Weighted cluster bounds for the symmetric periodic Anderson model on the square lattice at n = 2

Spin-½ electrons move on an infinite two-dimensional lattice. Each site i also has a second orbital, labelled i′. The bond vectors, in the lattice basis, are (1,0), (0,1). Each site has four bonds.

  H = −Σ_bonds t T_ij + Σ_sites [(U₂/2) q_i′² − v T_ii′],

with T_ij = Σ_σ (c†_iσ c_jσ + h.c.) and q_i = n_i − 1. Here t = 1, U₂ = 8 and v = 0.75. There are n = 2 electrons per site, and e is the ground-state energy per site. How well do clusters of 2 to 4 sites, and stars, bound e from below?

Bounds are rounded outwards (lower ones down, upper ones up), and levels are rounded down unless marked “about”. Unless stated otherwise, gaps and percentages come from the printed numbers.

Single bonds. Sharing each site's terms equally among its bonds writes H as a sum of two-site operators h.
  2 per cell: h = −T_12 − 0.1875(T_11′ + T_22′) + (q_1′² + q_2′²). With N = 0 to 8 electrons the lowest levels are 2, 0.8125, −0.3343, −1.2639, −2.0366, −1.2639, −0.3343, 0.8125 and 2.
The minima add, so e ≥ 2 × (−2.0366) = −4.0732.

Stars. Give each site its own terms and half of each of its bonds. Its neighbours then enter through a single orbital 2, with hopping ½√(Σt²).
  Σt² = 4 × 1², so h = −T_12 − 0.75 T_11′ + 4 q_1′², with lowest levels 4, −0.1442, −1.3385, −2.1198, −1.3385, −0.1442 and 4 for N = 0 to 6.
So e ≥ −2.1198.

Upper bounds come from trial states. Uncorrelated sites, filled at random so as to minimize just the on-site terms, have energy −0.5. A Hartree–Fock state in a quadrupled cell (local spins up to 0.49 per orbital, hardly any net spin) gives e ≤ −1.7409. Separate strips holding 4/5 of the bonds, in matrix-product states of bond dimension 50, give e ≤ −1.4856. A gap is the distance from a lower bound to −1.7409, relative to the energy −0.5 + 1.7409 = 1.2409 gained over the uncorrelated sites.

Anderson's clusters. Averaging a ground state over the lattice's symmetries keeps its energy and gives equivalent terms equal means. So if a cluster operator h has the same total coefficient, for each type of term, as one cell of H, then e = ⟨h⟩, which is at least the lowest level λ of h over all sectors of particle number and Sᶻ. Particle–hole symmetry makes a chemical potential unnecessary. A cluster's means refer to the lowest state of h, or to a mixture if there are several. The table gives the lower bound on e when each total is shared equally, and when the shares are optimized. Sites are named by position, so 10 is the site at (1,0).
row | sites | shape | bonds | largest sector | equal weights | optimized | gap | seconds
(a) | 00 01 10 | path | 2 | 400 | −3.0069 | −2.9362 | 96% | 0.4
(b) | 00 01 10 11 | 4-ring | 4 | 4900 | −2.2339 | −2.2339 | 40% | 2
(c) | 00 01 02 11 | star | 3 | 4900 | −2.5539 | −2.4241 | 55% | 13
No row reaches the star bound.

Number the sites as listed, from 1. Row (a) has bonds 12 13. In its certificate, h is the sum over rows of the coefficient times the average of the operators.
operators | equal share | mean at equal shares (uncertified) | optimized coefficient, rounded
T_ii′, total −0.75:
  T_11′ | 1/3 | 0.19 | −0.75
  T_22′, T_33′ | 2/3 | 0.59 | 0
q_i′², total 4:
  q_1′² | 1/3 | 0.01 | 4
  q_2′², q_3′² | 2/3 | 0.05 | 0
The terms that leave no choice add −2(T_12 + T_13)/2.
With 0, 1, 2, … electrons the lowest levels are about 4.00, −0.15, −1.76, −2.936, −2.936, −2.936, −2.936, −2.936, −2.936, −2.936, −1.76, −0.15, 4.00. The proved minimum gives e ≥ −2.9362. Equal weights let ⟨T_22′⟩ exceed ⟨T_11′⟩ by 0.40, and the optimum brings both to about 0.30.

Reweighting (a) gains 0.0707, or 5.6% of its gap at equal weights. By the unrounded bounds of separate runs, reweighting only T_ii′ gives 64% of that gain and only q_i′² gives 31%.

The gap 1.1953 of (a) splits among the terms of H by the difference of their uncertified means:
term | coefficient per site | mean in the bound | in the best trial state | part of the gap
T_ii′ | −0.75 | 0.297 | 0.346 | −0.037
T_ij | −2 | 1.397 | 0.793 | 1.208
q_i′² | 4 | 0.020 | 0.026 | 0.024

Result: −2.1198 ≤ e ≤ −1.7409, a gap of 31%. The lower bound comes from the stars, as worked above.